The vertical singlet–triplet gap of all-trans-decapentaene, by partitioning

All-trans-decapentaene, C₁₀H₁₂, has the SMILES C=C/C=C/C=C/C=C/C=C, whose order numbers its heavy atoms. It is held planar, with these (y, z) in Å and their images under (y, z) → (−y, −z): C1 (−0.24, 5.55), C2 (0.39, 4.35), C3 (−0.29, 3.07), C4 (0.35, 1.88), C5 (−0.32, 0.60), H on C1 (−1.33, 5.62), H on C1 (0.31, 6.48). The other hydrogens lie on the outer bisectors, with C–H = 1.09 Å. Ĥ is the Coulomb Hamiltonian of 8 of its 10 valence π electrons (64 electrons in all are frozen) in 8 orbitals: π₂² π₃² π₄² π₅² of Hartree–Fock (RHF) in 6-31G, and the lowest 4 of the 5 virtual π combinations closest to the STO-3G space. Its rounded integrals define a finite-basis problem, not the continuum one. Energies are in mEh, with totals counted from E(RHF) = −385.443 Eh. The Fock levels are π₂ −449 (17% each on C3 and C8), π₃ −397 (17% each on C2 and C9), π₄ −330 (18% each on C1 and C10), π₅ −255 (15% each on C3 and C8), π₆ 130 (15% each on C3 and C8), π₇ 223, π₈ 312 (18% each on C2 and C9) and π₉ 385 (17% each on C3 and C8). Percentages are uncertified weights of orbitals on atoms and, below, of vectors in excitations i → a of the RHF determinant (only the largest are listed). The active orbitals are then relaxed to minimize the mean energy of the two states below (CASSCF), and keep their names.

Bound G = E(triplet) − E(singlet) between the lowest states of each spin in these orbitals (labels in C₂h), from growing sets of perturbatively selected configurations. Bounds are rounded outwards. Widths are taken from the printed bounds; other table entries, intermediate steps and diagnostics use unrounded values.

As an exception, the bounds on G come from the printed bounds on the two energies. The Ritz bound U is rounded up.

Each set starts from the heaviest configuration in its spin's lowest state, as found by an untimed diagonalization. The kept configurations give a Ritz bound U, with residual r. Replacing Ĥ's block among the others by anything smaller gives a lower bound, as a small Schur complement. Two choices are a flat floor q, and a scaled diagonal U + κ(D − U), with D each configuration's mean energy. The best q and κ are found from that whole block, and proved by Cholesky factorizations. For small r, the scaled bound is usually about U − e₂/κ, where e₂ = Σr²/(D − U) is the second-order correction.

The singlet (900 ¹Ag states) starts from RHF's occupations. Its largest second-order terms are 6.74 (π₄ π₅ → π₆ π₇), 5.70 (π₅² → π₆²) and 3.84 (π₃ π₅ → π₆ π₈). With a residual norm of 230.24 and q = 79, the flat bound is 40.48 − √(38.52² + 230.24²) ≈ −193.0.
kept | ms | U | ‖r‖ | q | flat bound | e₂ | κ | scaled bound | state that limits κ
1 | 240 | 2.0 | 230 | 79 | −193.0 | 69.5 | 0.14 | −178.9 | 29% π₅² → π₆²
6 | 250 | −21.5 | 219 | 199 | −163.5 | 54.8 | 0.29 | −153.3 | 8.8% π₃ π₅ → π₆²
21 | 230 | −54.3 | 172 | 217 | −149.4 | 28.7 | 0.34 | −133.6 | 7.9% π₅² → π₆ π₈
80 | 220 | −83.9 | 97.8 | 258 | −126.1 | 6.98 | 0.39 | −105.8 | 5.1% π₄ π₅² → π₆² π₈
175 | 260 | −89.8 | 62.5 | 326 | −102.3 | 2.50 | 0.46 | −96.3 | 3.8% π₃² π₅ → π₆ π₇ π₈
409 | 540 | −92.4 | 31.7 | 699 | −94.0 | 0.583 | 0.59 | −93.7 | 3.8% π₂ π₄² → π₇² π₈
With 175 kept, the scaled bound is 3.1 under the uncertified −93.191, and the flat one 9.1. Plain U − e₂ is no bound: with 1 kept it gives −67.5, above that −93.191.

The triplet (1184 ³Bu states) starts from π₅ → π₆. Left outside is a state that is 28% π₃ → π₆, too low for a useful κ. With a residual norm of 232.64 and q = 82, the flat bound is 98.83 − √(16.83² + 232.64²) ≈ −134.5.
kept | ms | U | ‖r‖ | q | flat bound | e₂ | κ | scaled bound | state that limits κ
1 | 450 | 115.7 | 233 | 82 | −134.5 | – | – | – | 28% π₃ → π₆
6 | 570 | 77.8 | 220 | 201 | −92.3 | 67.1 | 0.21 | −80.4 | 8.4% π₄ π₅ → π₆ π₈
24 | 620 | 46.3 | 194 | 211 | −105.0 | 41.4 | 0.30 | −68.8 | 4.6% π₄² → π₇ π₈
81 | 660 | 15.5 | 141 | 228 | −74.3 | 17.8 | 0.37 | −35.5 | 5.4% π₄² → π₆ π₇
222 | 610 | −1.9 | 84.2 | 264 | −54.7 | 5.33 | 0.50 | −15.1 | 3.0% π₂ π₄² π₅ → π₆ π₇² π₈
534 | 1200 | −7.3 | 47.2 | 436 | −13.7 | 1.46 | 0.63 | −10.0 | 2.9% π₂ π₃ π₄² → π₆ π₇ π₈ π₉
With 222 kept, the scaled bound is 5.9 under the uncertified −9.155, and the flat one 46. Plain U − e₂ is no bound: with 6 kept it gives 10.7, above that −9.155. Ignoring the signs outside the kept 222, as Gershgorin's discs do, would cut κ from 0.50 to −0.93.

Factorizations show that no other symmetry of either spin in this space falls below its bound. Row by row, with the better lower bound, G lies in [−136.5, 294.6], [−58.9, 231.1], [−14.5, 179.9], [48.4, 121.3], [74.7, 94.4] and [82.4, 86.4]. The last is [2.24, 2.36] eV, with a width of 4.8% of the uncertified |G| = 84.04 mEh. In this space the singlet is lower, as row 4 is the first to show.